# Onsager's bound, improved by the squares of the random-phase approximation: 8 electrons in 6 orbitals of the acetaldehyde enolate

The acetaldehyde enolate (C₂H₃O⁻, SMILES C=C[O-], with its heavy atoms numbered from the left). It lies in the xy plane. Bond lengths in Å: C2–O 1.26; C2–H6 1.14. We keep 8 electrons in 6 localized RHF/cc-pVDZ orbitals, and freeze the other 16. Filled in the mean field: 1 = σ(C2–O), 2 = p(O), 3 = πz(C2–O), 4 = σ(C2–H6). Empty: 5 = σ*(C2–H6), 6 = σ*(C2–O). The exchange integrals (pq|pq) listed below are rounded up, to keep the repulsion positive.

H = Σ h_pq E_pq + ½ Σ (pq|rs) (E_pq E_rs − δ_qr E_ps), where E_pq = a†_p↑ a_q↑ + a†_p↓ a_q↓. It is defined by these rounded integrals, in millihartree, with h_pq = h_qp and (pq|rs) = (qp|rs) = (rs|pq). Any others are zero.
h11 = −4944, h22 = −3938, h33 = −3874, h44 = −3085, h55 = −2444, h66 = −3349, h12 = 38, h14 = −118, h15 = 27, h16 = 456, h24 = 172, h25 = −197, h26 = 7, h45 = −427, h46 = −163, h56 = −104
(11|11) = 887, (11|22) = 649, (11|33) = 638, (11|44) = 394, (11|55) = 445, (11|66) = 758, (22|22) = 725, (22|33) = 618, (22|44) = 297, (22|55) = 334, (22|66) = 589, (33|33) = 647, (33|44) = 308, (33|55) = 341, (33|66) = 581, (44|44) = 678, (44|55) = 618, (44|66) = 412, (55|55) = 619, (55|66) = 462, (66|66) = 710
(12|12) = 68, (13|13) = 74, (14|14) = 10, (15|15) = 17, (16|16) = 179, (23|23) = 32, (24|24) = 6, (25|25) = 26, (26|26) = 31, (34|34) = 5, (35|35) = 5, (36|36) = 32, (45|45) = 151, (46|46) = 20, (56|56) = 29
(11|12) = 1, (11|14) = 4, (11|15) = −16, (11|16) = −89, (11|24) = −30, (11|25) = 33, (11|26) = 2, (11|45) = 105, (11|46) = 36, (11|56) = 8, (22|12) = 1, (22|14) = −2, (22|15) = −15, (22|16) = −152, (22|24) = −17, (22|25) = 81, (22|26) = −1, (22|45) = 51, (22|46) = 29, (22|56) = 11, (33|14) = 1, (33|15) = −12, (33|16) = −122, (33|24) = −17, (33|25) = 57, (33|45) = 61, (33|46) = 28, (33|56) = 10, (44|12) = −23, (44|14) = 15, (44|15) = 27, (44|16) = 69, (44|24) = 8, (44|25) = −44, (44|26) = −7, (44|45) = 5, (44|46) = −5, (44|56) = 16, (55|12) = −14, (55|14) = 11, (55|15) = 18, (55|16) = 73, (55|24) = 2, (55|25) = −38, (55|26) = −3, (55|45) = 29, (55|46) = −4, (55|56) = 6, (66|12) = 3, (66|14) = 3, (66|15) = −14, (66|16) = −55, (66|24) = −24, (66|25) = 28, (66|26) = 2, (66|45) = 112, (66|46) = 24, (66|56) = −1
(12|14) = −12, (12|15) = −7, (12|16) = 1, (12|24) = −1, (12|25) = −2, (12|26) = −32, (12|45) = 1, (12|46) = −9, (12|56) = −23, (13|23) = −1, (13|34) = 4, (13|35) = 2, (13|36) = −21, (14|15) = 10, (14|16) = 12, (14|24) = −3, (14|25) = −2, (14|26) = −1, (14|45) = 11, (14|46) = 11, (14|56) = 12, (15|16) = 8, (15|25) = −5, (15|26) = −9, (15|45) = −3, (15|46) = 10, (15|56) = 16, (16|24) = −3, (16|25) = −47, (16|26) = 2, (16|45) = 34, (16|46) = −9, (16|56) = −12, (23|34) = −2, (23|35) = 4, (24|25) = −2, (24|26) = 1, (24|45) = −21, (24|46) = −5, (25|26) = 1, (25|45) = 6, (25|46) = 5, (25|56) = 2, (26|45) = 2, (26|46) = −3, (26|56) = 2, (34|35) = 3, (34|36) = 4, (35|36) = 3, (45|46) = 9, (45|56) = −11, (46|56) = 17

Proved bounds are rounded outwards, the gaps between them come from the printed numbers, and a number after “at most” is rounded up. Means, estimates and other approximate numbers below are rounded one at a time, so a list of them can miss its exact total in the last digit, and one that shows as zero may just be small. The bounds and gains that are used to compare choices come from unrounded coefficients, so a proof with rounded ones can differ from them. Choices that are combined are tuned again together, so their gains do not simply add.

The aim is to bound the lowest energy E of 8 electrons from below, by writing H as nonnegative operators plus a one-electron operator. Write E12 for E_pq with p = 1 and q = 2, n1 = E11, T12 = E12 + E21 and |A|² = A†A.

## The repulsion as a sum of squares

Measure the densities from their mean-field values: δn1 = n1 − 2, δn2 = n2 − 2, δn3 = n3 − 2, δn4 = n4 − 2, δn5 = n5 and δn6 = n6. Let X_pq be δn_p for p = q and T_pq for p < q, and W = ½ Σ (pq|rs) X_pq X_rs, summed over p ≤ q and r ≤ s. Then H − W = Σ h_pq E_pq + J − S. Here J is the mean field's Hartree potential less its Hartree energy, and S = ½ Σ (pr|rq) E_pq is the self-interaction:
J = −17490 + 5136 n1 + 4578 n2 + 4422 n3 + 3354 n4 + 3476 n5 + 4680 n6 − 42 T12 + 36 T14 − 32 T15 − 588 T16 − 112 T24 + 254 T25 − 12 T26 + 444 T45 + 176 T46 + 90 T56
S = 617.5 n1 + 444 n2 + 397.5 n3 + 435 n4 + 423.5 n5 + 500.5 n6 − 2.5 T12 + 5 T14 + 0.5 T15 − 85 T16 − 10 T24 + 10.5 T25 − 0.5 T26 + 31 T45 + 12.5 T46 + 13 T56

Completing the square in each X in turn (a Cholesky factorization) writes W as a sum of squares of Hermitian operators, whose weights are all positive: δn1 444, δn2 125, δn3 48, δn4 249, δn5 22, δn6 19, T12 33, T13 37, T14 3.8, T15 2.4, T16 31, T23 16, T24 0.96, T25 1.3, T26 2.8, T34 2.3, T35 1.2, T36 10, T45 26, T46 0.76, T56 2.0. Dropping W, as Onsager did, leaves
H ≥ −17490 − 425.5 n1 + 196 n2 + 150.5 n3 − 166 n4 + 608.5 n5 + 830.5 n6 − 1.5 T12 − 87 T14 − 5.5 T15 − 47 T16 + 70 T24 + 46.5 T25 − 4.5 T26 − 14 T45 + 0.5 T46 − 27 T56
A one-electron operator is least when the lowest eigenvectors of its matrix are filled with two electrons each. Its eigenvalues, rounded down, are −454.3, −153.3, 150.5, 204.9, 610.4 and 835.5, so E ≥ −17490 − 2·454.3 − 2·153.3 + 2·150.5 + 2·204.9 = −17994.4. Here and below, weights and slacks are shown rounded, but the weights' signs and the bounds on the eigenvalues were checked in exact arithmetic.

## A trial state

H is small enough to diagonalize numerically, so we use the ground state and its energy to choose a short trial state, allowing up to seven configurations and 26 determinants in all. For an upper bound, mix these configurations, where |↑↑22↓↓⟩ means a†_1↑ a†_2↑ a†_3↑ a†_3↓ a†_4↑ a†_4↓ a†_5↓ a†_6↓ acting on the vacuum, and so on:
φ1 = |222200⟩
φ2 = |222020⟩
φ3 = |022202⟩
φ4 = |↑↑22↓↓⟩ − |↑↓22↑↓⟩ − |↓↑22↓↑⟩ + |↓↓22↑↑⟩
φ5 = |↑22↑↓↓⟩ − 2|↑22↓↑↓⟩ + |↑22↓↓↑⟩ + |↓22↑↑↓⟩ − 2|↓22↑↓↑⟩ + |↓22↓↑↑⟩
φ6 = |202202⟩
φ7 = |220202⟩
The determinant |222200⟩ has the energy −2·4944 − 2·3938 − 2·3874 − 2·3085 + 887 + 725 + 647 + 678 + 4·649 + 4·638 + 4·394 + 4·618 + 4·297 + 4·308 − 2·68 − 2·74 − 2·10 − 2·32 − 2·6 − 2·5 = −17519. By the Slater–Condon rules, the lower triangle of ⟨φi|H + 17519|φj⟩ is
φ1: 0
φ2: 151, 1653
φ3: 179, 0, 2755
φ4: −170, 0, −142, 9242
φ5: 204, 132, 132, −474, 27798
φ6: 31, 0, 68, 64, 0, 1661
φ7: 32, 0, 74, 0, 0, 32, 1655
Take ψ = 200 φ1 − 18 φ2 − 12 φ3 + 3 φ4 − φ5 − 3 φ6 − 3 φ7. Then ⟨ψ|H + 17519|ψ⟩ = −1203852 and ⟨ψ|ψ⟩ = 40534, so E ≤ −17519 − 1203852/40534 ≤ −17548.6.

## Where the slack is

Dropping W treats every X as if it could stay at zero. But in |222200⟩ a transition density T_ia, from an orbital i to an emptier orbital a, has ⟨T_ia²⟩ = n_i − n_a, so the loss should be near ½ Σ (n_i − n_a)(ia|ia) = 17 + 179 + 26 + 31 + 5 + 32 + 151 + 20 = 461. The bounds are in fact about 445.8 apart, of which ⟨W⟩ in ψ is 407.3, and 38.4 is the one-electron operator's mean in ψ above its minimum. Rounding accounts for the remaining 0.1.

## Squares that nearly vanish on the ground state

The de-excitation E_ia gives zero on the mean-field state, so a square built around it wastes little. With a little T_ia added, w E_ia + c T_ia = (w + c) E_ia + c E_ai has the form of an annihilation operator of the random-phase approximation. For any C = Σ c_pq X_pq and w > 0,
|w E_ia + C|²/w = w E_ai E_ia + ½ (T_ia C + C T_ia) + C²/w + ½ [E_ai − E_ia, C].
The two middle terms come out of W. The commutator is a one-electron operator, by [E_pq, E_rs] = δ_qr E_ps − δ_ps E_rq. The first term has to be paid for by the gap between the two orbitals' levels, which are the coefficients of n_i and n_a in the bound on H above. The operator E_ai E_ia is at most 2, and vanishes if a is empty or i is full, so for any split w = u + v with u, v ≥ 0,
2u (2 − n_i) + 2v n_a − w E_ai E_ia ≥ 0.
Subtracting this from H raises level i by 2u and lowers level a by 2v. For an estimate take C = c T_ia alone. It uses up the term ½ K T_ia² of W, where K = (ia|ia), when c + c²/w = K/2, and its commutator c (n_a − n_i) then gains c for each electron that i has more than a. The levels meet when 2w + 2c reaches their gap Δ, which gives c = KΔ/(2K + 2Δ).

| excitation i → a | K | Δ | c | w | estimated gain |
| --- | --- | --- | --- | --- | --- |
| 1 → 5 | 17 | 1034 | 8.4 | 509 | 17 |
| 1 → 6 | 179 | 1256 | 78.3 | 550 | 157 |
| 2 → 5 | 26 | 412.5 | 12 | 194 | 24 |
| 2 → 6 | 31 | 634.5 | 15 | 302 | 30 |
| 3 → 5 | 5 | 458 | 2.5 | 227 | 5 |
| 3 → 6 | 32 | 680 | 15.3 | 325 | 31 |
| 4 → 5 | 151 | 774.5 | 63 | 324 | 126 |
| 4 → 6 | 20 | 996.5 | 10 | 488 | 20 |

Excitations that share an orbital have to share its distance from the Fermi level, so begin with the best set that share none, leaving out any that gains under a tenth as much as the largest. That is 1 → 6 and 4 → 5, for an estimated gain of 283. Once T_ia² is used up, W can stay positive only if its other terms with T_ia go too. So each further X_pq enters C with about (ia|pq)/(1 + 2c/w), less whatever any other squares already take of that coupling. Since all the levels have to fit around one Fermi level, we take w and its split into u and v from a numerical optimization of every coefficient, and then tune them to suit this rule for C.

For 1 → 6 take u = 250 and v = 110:
1000 − 500 n1 + 220 n6 − 360 E61E16 ≥ 0
|360 E16 + C16|²/360 ≥ 0, with C16 = 73.7 T16 − 67 δn1 − 110 δn2 − 89 δn3 + 49 δn4 + 51 δn5 − 43 δn6 + T12 + 8 T14 + 6 T15 − T24 − 34 T25 + T26 + 13.8 T45 − 7 T46 − 8 T56
½ [E61 − E16, C16] = −73.7 n1 + 73.7 n6 − 0.5 T12 + 3.5 T14 + 4 T15 − 12 T16 + 0.5 T26 + 4 T46 + 3 T56

For 4 → 5 take u = 260 and v = 0:
1040 − 520 n4 − 260 E54E45 ≥ 0
|260 E45 + C45|²/260 ≥ 0, with C45 = 60.6 T45 + 75 δn1 + 40 δn2 + 46 δn3 + δn4 + 17 δn5 + 79 δn6 + T12 + 7 T14 − 2 T15 + 9.9 T16 − 14 T24 + 6 T25 + T26 + 6 T46 − 7 T56
½ [E54 − E45, C45] = −60.6 n4 + 60.6 n5 + T14 + 3.5 T15 − 3 T24 − 7 T25 − 8 T45 + 3.5 T46 + 3 T56

Subtract all these nonnegative operators from H. An exact Cholesky factorization confirms that what remains of W is still a sum of squares. Its terms in the T_ia² are roughly
8.4 T15² + 0.34 T16² + 9.7 T25² + 15 T26² + 2.5 T35² + 16 T36² + 0.25 T45² + 9.7 T46²
Dropping it leaves
H ≥ −19530 + 148.2 n1 + 196 n2 + 150.5 n3 + 414.6 n4 + 547.9 n5 + 536.8 n6 − T12 − 91.5 T14 − 13 T15 − 35 T16 + 73 T24 + 53.5 T25 − 5 T26 − 6 T45 − 7 T46 − 33 T56
Its eigenvalues, rounded down, are 108.6, 150.5, 177.8, 459.7, 515.7 and 581.5, so E ≥ −19530 + 2·108.6 + 2·150.5 + 2·177.8 + 2·459.7 = −17736.8.

The lower bound is at most 188.2 below the upper bound. Evaluating each nonnegative part in ψ shows where that slack lies.

| part | slack |
| --- | --- |
| the bound on E61E16 | 2.8 |
| the square for 1 → 6 | 15.4 |
| the bound on E54E45 | 4.2 |
| the square for 4 → 5 | 8.6 |
| what remains of W | 125.6 |
| the one-electron part | 31.5 |
| rounding of the total and of the rows above | 0.1 |

## What to add next

- A square for another excitation takes its exchange integral out of W, but competes for the same gaps.
- The bound on E_ai E_ia is loose when both electrons have moved from i to a. Squares of pair operators can put that slack to use. A plain square leaves a loss of K − 2c = K²/(K + Δ), which is roughly twice the pair's true correlation energy, so they should win back about half of that.
- Any sum q of the δn is an integer, so q(q + 1) ≥ 0 and q(q − 1) ≥ 0. Subtracting a multiple of the first spends some of W to lower those orbitals' levels, and of the second to raise them, which can leave more room for u and v.
- A leftover term in T_ia lets the one-electron part mix i and a without paying any repulsion. Centring the squares on another density adds that density's potential, which can cancel the term.

With every coefficient optimized numerically, the inequalities used so far would give about −17734.4. The table has a selection of candidates. Of the other excitations, we try only the five with the largest estimated gains. The last column is how much each candidate would add to that, optimized in the same way (computed, not proved).

| candidate | evidence | gain |
| --- | --- | --- |
| a square for 1 → 5 | what remains of W's T15² term is 17 in ψ, and level 5 is now 400 above level 1 | 17.2 |
| a square for 2 → 5 | what remains of W's T25² term is 19 in ψ, and level 5 is now 352 above level 2 | 35.5 |
| a square for 2 → 6 | what remains of W's T26² term is 30 in ψ, and level 6 is now 341 above level 2 | 25.5 |
| a square for 3 → 6 | what remains of W's T36² term is 31 in ψ, and level 6 is now 386 above level 3 | 33.4 |
| a square for 4 → 6 | what remains of W's T46² term is 19 in ψ, and level 6 is now 122 above level 4 | 8.6 |
| pair squares for 1 → 6 | ½ K²/(K + Δ) ≈ 11.2 | 12.9 |
| pair squares for 4 → 5 | ½ K²/(K + Δ) ≈ 12.3 | 9.4 |
| an upward shift of levels 1 and 6 | now at 148 and 537 | 0.0 |
| a downward shift of levels 4 and 5 | now at 415 and 548 | 0.0 |
| new centres | T25 has the coefficient 54, and level 5 is now 352 above level 2 | 17.4 |

Go through the best candidates in order of gain, keeping each that still adds enough to those already kept, up to three now and two more in a second and last round. What counts as enough is set afresh in each round, from its best gain and the distance to the upper bound. Take a square for 2 → 5, a square for 3 → 6 and a square for 2 → 6, for a bound of about −17641.1.

After that the others would add: a square for 1 → 5, 12.8; a square for 4 → 6, 9.6; pair squares for 1 → 6, 11.2; pair squares for 4 → 5, 10.1; an upward shift of levels 1 and 6, 0.0; a downward shift of levels 4 and 5, 0.0; new centres, 4.8.

Take a square for 1 → 5 and pair squares for 1 → 6 as well, for a bound of about −17617.2.

## The improved proof

Start again from Onsager's form of H, with new weights and with operators D in place of the C. The weights are found as before, and the D follow the same rule as the C. With that rule and the rounding, the proof can fall short of the optimized bound.

With the pair operator P_p = a_p↓ a_p↑, the bound on E_ai E_ia still holds after subtracting 2u |P_i†|² + 2v |P_a|². Put in their place 2u |P_i† + t P_a†|² + 2v |P_a + t P_i|², which nearly vanish if −t is near the amplitude for moving the pair from i to a. Since 2 (P_a†P_i + P_i†P_a) = T_ia² − 2 E_ai E_ia + n_a − n_i, 2|P_i|² ≤ n_i and 2|P_a†|² ≤ 2 − n_a, that gives
2u (2 − n_i) + 2v n_a + ½ s (T_ia² + n_a − n_i) + u t² (2 − n_a) + v t² n_i − w E_ai E_ia ≥ 0,
where s = 2 (u + v) t and w = u + v + s. We round u t² and v t² up.

For 1 → 6 take u = 330, v = 14 and s = 68, so that t ≈ 0.10:
1326.6 − 693.8 n1 + 58.7 n6 + 34 T16² − 412 E61E16 ≥ 0
|412 E16 + D16|²/412 ≥ 0, with D16 = 48.7 T16 − 74.6 δn1 − 119 δn2 − 97.3 δn3 + 51.7 δn4 + 54.7 δn5 − 47.4 δn6 + 0.9 T12 + 9 T14 + 5.7 T15 − 1.7 T24 − 32.3 T25 + 1.4 T26 + 16.2 T45 − 7.4 T46 − 9.4 T56
½ [E61 − E16, D16] = −48.7 n1 + 48.7 n6 − 0.7 T12 + 3.7 T14 + 4.7 T15 − 13.6 T16 + 0.45 T26 + 4.5 T46 + 2.85 T56

For 4 → 5 take u = 240 and v = 0:
960 − 480 n4 − 240 E54E45 ≥ 0
|240 E45 + D45|²/240 ≥ 0, with D45 = 59.8 T45 + 73.5 δn1 + 39 δn2 + 44.9 δn3 + 1.5 δn4 + 17.2 δn5 + 76.8 δn6 + 0.7 T12 + 7 T14 − 1.9 T15 + 9.4 T16 − 13.9 T24 + 4.5 T25 + T26 + 6.4 T46 − 6.8 T56
½ [E54 − E45, D45] = −59.8 n4 + 59.8 n5 + 0.95 T14 + 3.5 T15 − 2.25 T24 − 6.95 T25 − 7.85 T45 + 3.4 T46 + 3.2 T56

For 2 → 5 take u = 75 and v = 0:
300 − 150 n2 − 75 E52E25 ≥ 0
|75 E25 + D25|²/75 ≥ 0, with D25 = 9.2 T25 + 14.5 δn1 + 48.6 δn2 + 31.9 δn3 − 28.1 δn4 − 23.6 δn5 + 13.8 δn6 − 1.6 T12 − 0.4 T14 − 2 T15 − 5.9 T16 − 1.4 T24 + 0.4 T26 + 1.4 T45 + 3.2 T46 + 1.1 T56
½ [E52 − E25, D25] = −9.2 n2 + 9.2 n5 + T12 − 0.8 T15 − 0.7 T24 + 36.1 T25 − 0.55 T26 − 0.7 T45 + 0.2 T56

For 3 → 6 take u = 170 and v = 0:
680 − 340 n3 − 170 E63E36 ≥ 0
|170 E36 + D36|²/170 ≥ 0, with D36 = 14.7 T36 − 17.9 T13 + 3.4 T34 + 2.6 T35
½ [E63 − E36, D36] = −14.7 n3 + 14.7 n6 − 8.95 T16 + 1.7 T46 + 1.3 T56

For 2 → 6 take u = 0 and v = 74:
148 n6 − 74 E62E26 ≥ 0
|74 E26 + D26|²/74 ≥ 0, with D26 = 13 T26 + 0.5 δn1 − 1.3 δn2 − 0.5 δn3 − 3.7 δn4 − 1.4 δn5 + 0.5 δn6 − 24.3 T12 − 0.2 T14 − 4.3 T15 + 0.2 T16 + 0.8 T24 + 0.4 T25 + 0.3 T45 − 1.6 T46 + 2.6 T56
½ [E62 − E26, D26] = −13 n2 + 13 n6 − 0.1 T12 − 12.15 T16 + 0.8 T24 − 1.3 T25 − 0.9 T26 + 0.4 T46 + 0.2 T56

For 1 → 5 take u = 41 and v = 0:
164 − 82 n1 − 41 E51E15 ≥ 0
|41 E15 + D15|²/41 ≥ 0, with D15 = 6.9 T15 − 8.9 δn1 − 6.4 δn2 − 5.2 δn3 + 17.7 δn4 + 11.5 δn5 − 8 δn6 − 7.4 T12 + 7.3 T14 + 0.6 T16 − 0.1 T24 − 1.1 T25 − 2.4 T26 − 0.3 T45 + 7.7 T46 + 12.3 T56
½ [E51 − E15, D15] = −6.9 n1 + 6.9 n5 + 0.55 T12 + 0.15 T14 − 10.2 T15 − 6.15 T16 − 3.7 T25 + 3.65 T45 + 0.3 T56

Subtract all these nonnegative operators from H. An exact Cholesky factorization confirms that what remains of W is still a sum of squares. Its terms in the T_ia² are roughly
0.042 T15² + 0.20 T16² + 0.023 T25² + 0.065 T26² + 2.5 T35² + 0.029 T36² + 0.13 T45² + 8.1 T46²
Dropping it leaves
H ≥ −20920.6 + 405.9 n1 + 368.2 n2 + 505.2 n3 + 373.8 n4 + 532.6 n5 + 547.4 n6 − 2.25 T12 − 91.8 T14 − 2.7 T15 − 6.15 T16 + 72.15 T24 + 22.35 T25 − 3.5 T26 − 9.1 T45 − 9.5 T46 − 35.05 T56
Its eigenvalues, rounded down, are 263.5, 378.7, 501.8, 505.2, 506.2 and 577.4, so E ≥ −20920.6 + 2·263.5 + 2·378.7 + 2·501.8 + 2·505.2 = −17622.2.

The lower bound is at most 73.6 below the upper bound. Evaluating each nonnegative part in ψ shows where that slack lies.

| part | slack |
| --- | --- |
| the bound on E61E16 | 1.4 |
| the square for 1 → 6 | 4.6 |
| the bound on E54E45 | 3.9 |
| the square for 4 → 5 | 9.7 |
| the bound on E52E25 | 0.1 |
| the square for 2 → 5 | 2.9 |
| the bound on E63E36 | 0.1 |
| the square for 3 → 6 | 1.8 |
| the bound on E62E26 | 1.3 |
| the square for 2 → 6 | 4.7 |
| the bound on E51E15 | 0.7 |
| the square for 1 → 5 | 5.8 |
| what remains of W | 24.6 |
| the one-electron part | 11.9 |
| rounding of the total and of the rows above | 0.1 |

## Result

So −17622.2 ≤ E ≤ −17548.6 is proved for this Hamiltonian. The window is 73.6 millihartree wide, against the 29.6 by which the upper bound lies below the mean-field determinant. Diagonalizing in floating point gives E ≈ −17550.8, which isn't part of the proof.